A quantum Hall bilayer at total filling 1 of graphene's N = 1 Landau level, with Yukawa repulsion

Spin-polarized electrons, half in each of two infinite planes, are confined to graphene's N = 1 Landau level, at total filling ν = 1, with no tunnelling. Lengths are in magnetic lengths ℓ, and energies in e²/ℓ. The pair potential is v(r) = exp(−0.8r)/r, with transform v̂(k) = 2π/√(k² + 0.64). The level's form factor is F = 1 − (1/4)x, with x = k². Between the layers it is v_o = v(√(r² + d²)), for separations d = 0.4, 1.5 and 3. We bound ε, the least interaction energy per particle less the uniform mean field, in this projected model.

Bounds are rounded outwards: lower ones and their terms down, and upper ones (the trial states' energies) up. Gaps and percentages come from the printed numbers.

A particle has on average aₘ ≥ 0 partners of relative angular momentum m in its own layer, and bₘ ≥ 0 in the other. The guiding centres Rⱼ have three nonnegative structure factors s = ⟨|Σⱼσⱼ exp(ik·Rⱼ)|²⟩/N, averaged over angles. In s₊, σ = 1 and the mean density's peak is removed; in s₋, σ = ±1 by layer; and in sₓ, σ flips the layer. With [f] = ∫s f exp(−x/2) dx, x = k² and Laguerre's Lₘ(x),

aₘ = 1 − 2(−1)ᵐ + ([Lₘ]₊ + [Lₘ]₋)/2, bₘ = 1 + ([Lₘ]₊ − [Lₘ]₋)/2, [Lₘ]ₓ = (−1)ᵐ(2 − bₘ).

The last relation holds because swapping a pair's labels is, by the statistics, swapping its positions. Likewise aₘ = 0 for even m. With U_± = F²(v̂ ± v̂_o)/(8π), ε = ε₀ + ([U₊]₊ + [U₋]₋)/2, where ε₀ = −½∫(U₊ + U₋) exp(−x/2) dx = −0.20751, rounded down. Since s ≥ 0, any W ≤ U has [W] ≤ [U], and any Y ≥ 0 has [Y] ≥ 0. A certificate is a W whose moment the constraints bound from below. Interval arithmetic proves each inequality for all x > 0.

d = 0.4.
W₊ = 0.00784L₀ − 0.00006L₁ − 0.001635L₂ + 0.00002L₃ − 0.0031L₄ + 0.001305L₆ + 0.000595L₇ = 0.004965 + 0.003675x + 0.011895x²/2 − 0.034545x³/6 + 0.0373x⁴/24 − 0.020325x⁵/120 + 0.00547x⁶/720 − 0.000595x⁷/5040 ≤ U₊
W₋ = 0.00791L₀ + 0.00006L₁ − 0.001615L₂ − 0.00002L₃ − 0.00307L₄ + 0.001295L₆ + 0.000605L₇ = 0.005165 + 0.003505x + 0.012035x²/2 − 0.034775x³/6 + 0.03753x⁴/24 − 0.020475x⁵/120 + 0.00553x⁶/720 − 0.000605x⁷/5040 ≤ U₋
Y = 0.00007L₀ − 0.00012L₁ + 0.00002L₂ + 0.00004L₃ + 0.00003L₄ − 0.00001L₆ − 0.00001L₇ = 0.00002 − 0.00003x − 0.00004x²/2 + 0.00039x³/6 − 0.00047x⁴/24 + 0.00027x⁵/120 − 0.00008x⁶/720 + 0.00001x⁷/5040 ≥ 0

x | 0.5 | 1 | 2 | 3.4 | 3.9 | 5.8 | 9.8 | 15
U₊ | 0.2962 | 0.1756 | 0.0585 | 0.0041 | 0.0001 | 0.0272 | 0.2073 | 0.5763
W₊ | 0.0077 | 0.0102 | 0.0100 | 0.0018 | 0.0001 | 0.0132 | −0.0767 | −1.607
U₋ | 0.0623 | 0.0440 | 0.0184 | 0.0015 | 0.00004 | 0.0127 | 0.1180 | 0.3798
W₋ | 0.0078 | 0.0103 | 0.0099 | 0.0015 | −0.0002 | 0.0127 | −0.0755 | −1.576
Y | 7×10⁻⁶ | 0.00002 | 0.0002 | 0.0005 | 0.0006 | 0.0007 | 0.0005 | 0.0050

So [W₊]₊ + [W₋]₋ − [Y]ₓ = 0.01506 − 0.00993ν + 0.0012a₇, and ε ≥ −0.20751 + 0.00256 = −0.20495.

d = 1.5.
W₊ = 0.012575L₀ − 0.000035L₁ − 0.00282L₂ + 0.000005L₃ − 0.005015L₄ + 0.00203L₆ + 0.00092L₇ = 0.00766 + 0.0071x + 0.016875x²/2 − 0.052745x³/6 + 0.057635x⁴/24 − 0.0315x⁵/120 + 0.00847x⁶/720 − 0.00092x⁷/5040 ≤ U₊
W₋ = 0.012625L₀ + 0.000035L₁ − 0.00282L₂ − 0.000005L₃ − 0.004985L₄ + 0.00203L₆ + 0.00093L₇ = 0.00781 + 0.00687x + 0.017235x²/2 − 0.053205x³/6 + 0.058015x⁴/24 − 0.03171x⁵/120 + 0.00854x⁶/720 − 0.00093x⁷/5040 ≤ U₋
Y = 0.00005L₀ − 0.00007L₁ + 0.00001L₃ + 0.00003L₄ − 0.00001L₇ = 0.00001 − 0.00001x + 0.00022x³/6 − 0.00032x⁴/24 + 0.00021x⁵/120 − 0.00007x⁶/720 + 0.00001x⁷/5040 ≥ 0

x | 0.5 | 1 | 2 | 3.5 | 3.6 | 6 | 8.3 | 15
U₊ | 0.2154 | 0.1259 | 0.0418 | 0.0020 | 0.0013 | 0.0248 | 0.0977 | 0.4793
W₊ | 0.0124 | 0.0166 | 0.0160 | 0.0019 | 0.0012 | 0.0240 | 0.0291 | −2.609
U₋ | 0.1431 | 0.0937 | 0.0351 | 0.0018 | 0.0012 | 0.0237 | 0.0955 | 0.4768
W₋ | 0.0124 | 0.0166 | 0.0160 | 0.0018 | 0.0011 | 0.0236 | 0.0285 | −2.590
Y | 9×10⁻⁶ | 0.00002 | 0.0001 | 0.0003 | 0.0003 | 0.0002 | 0.0001 | 0.0091

So [W₊]₊ + [W₋]₋ − [Y]ₓ = 0.02324 − 0.01532ν + 0.00185a₇, and ε ≥ −0.2076 + 0.0039 = −0.2037.

d = 3.
W₊ = 0.0128L₀ − 0.0029L₂ − 0.0051L₄ + 0.00205L₆ + 0.00095L₇ = 0.0078 + 0.00725x + 0.0172x²/2 − 0.05385x³/6 + 0.0589x⁴/24 − 0.03225x⁵/120 + 0.0087x⁶/720 − 0.00095x⁷/5040 ≤ U₊
W₋ = W₊ ≤ U₋

x | 0.5 | 1.2 | 2 | 3.6 | 6 | 6.9 | 10 | 15
U₊ | 0.1866 | 0.0919 | 0.0388 | 0.0012 | 0.0243 | 0.0479 | 0.1725 | 0.4781
W₊ | 0.0126 | 0.0178 | 0.0163 | 0.0011 | 0.0241 | 0.0421 | −0.1696 | −2.648
U₋ | 0.1720 | 0.0888 | 0.0382 | 0.0012 | 0.0242 | 0.0478 | 0.1724 | 0.4781

So [W₊]₊ + [W₋]₋ = 0.0236 − 0.0156ν + 0.0019a₇, and ε ≥ −0.2076 + 0.0040 = −0.2036.

Upper bounds come from Hartree–Fock states. In a coherent one every electron is in the layers' even superposition, and in a staggered one each layer has its own shifted copy of the pattern.

State | d = 0.4 | d = 1.5 | d = 3
coherent uniform occupation | −0.1689 | −0.123 | −0.108
staggered stripes | −0.1556 (period 4.5) | −0.152 (period 3.9) | −0.152 (period 3.9)
staggered triangular Wigner crystal | −0.1573 | −0.157 | −0.157
staggered square Wigner crystal | −0.1576 | −0.157 | −0.157
staggered square crystal of 2-particle bubbles | −0.1544 | −0.146 | −0.144

Optimized lower bounds follow, first from the pair constraints up to a given m, and last with one group of them left out.

Constraints | d = 0.4 | d = 1.5 | d = 3 | Time
s ≥ 0 alone | −0.2076 | −0.208 | −0.208 | –
m ≤ 1 | −0.2076 | −0.208 | −0.208 | 0.07 s
m ≤ 3 | −0.2076 | −0.208 | −0.208 | 0.08 s
m ≤ 5 | −0.2076 | −0.208 | −0.208 | 0.1 s
m ≤ 7 | −0.2049 | −0.204 | −0.204 | 0.2 s
m ≤ 11 | −0.2048 | −0.204 | −0.204 | 0.3 s
m ≤ 15 | −0.2048 | −0.204 | −0.204 | 0.4 s
m ≤ 19 | −0.2048 | −0.204 | −0.204 | 0.5 s
m ≤ 19 without the statistics' zeros | −0.2063 | −0.206 | −0.206 | –
m ≤ 18 without aₘ ≥ 0 | −0.2049 | −0.204 | −0.204 | –
m ≤ 19 without bₘ ≥ 0 | −0.2048 | −0.204 | −0.204 | –
m ≤ 19 without sₓ ≥ 0 | −0.2048 | −0.204 | −0.204 | –

With gaps relative to the best trial energy:
At d = 0.4, −0.2048 ≤ ε ≤ −0.1689 (21%).
At d = 1.5, −0.2037 ≤ ε ≤ −0.157 (30%), so the coherent uniform state (Halperin's 111) isn't the ground state.
At d = 3, −0.2036 ≤ ε ≤ −0.157 (30%), so the coherent uniform state (Halperin's 111) isn't the ground state.

The first amplitudes at the relaxations' optima are uncertified, and 0 means under 0.0005.

m | 0 | 1 | 2 | 3 | 4 | 5 | 6 | 7
pseudopotential Vₘ in a layer | 0.299 | 0.151 | 0.0823 | 0.0347 | 0.0190 | 0.0115 | 0.00745 | 0.00502
d = 0.4, Vₘ across | 0.198 | 0.108 | 0.0610 | 0.0317 | 0.0181 | 0.0111 | 0.00723 | 0.00490
d = 0.4, aₘ | 0 | 0.17 | 0 | 4.64 | 0 | 1.53 | 0 | 0
d = 0.4, bₘ | 0.42 | 2.59 | 0.38 | 0.23 | 0.80 | 1.16 | 1.33 | 0.44
d = 1.5, Vₘ across | 0.0653 | 0.0412 | 0.0263 | 0.0169 | 0.0111 | 0.00744 | 0.00514 | 0.00364
d = 1.5, aₘ | 0 | 0.17 | 0 | 4.62 | 0 | 1.62 | 0 | 0
d = 1.5, bₘ | 0.52 | 2.47 | 0.16 | 0.28 | 1.00 | 1.54 | 1.12 | 0.73
d = 3, Vₘ across | 0.0152 | 0.0108 | 0.00773 | 0.00559 | 0.00408 | 0.00301 | 0.00225 | 0.00170
d = 3, aₘ | 0 | 0.17 | 0 | 4.62 | 0 | 1.62 | 0 | 0
d = 3, bₘ | 0.50 | 2.50 | 0.29 | 0.15 | 0.90 | 1.26 | 1.60 | 0.67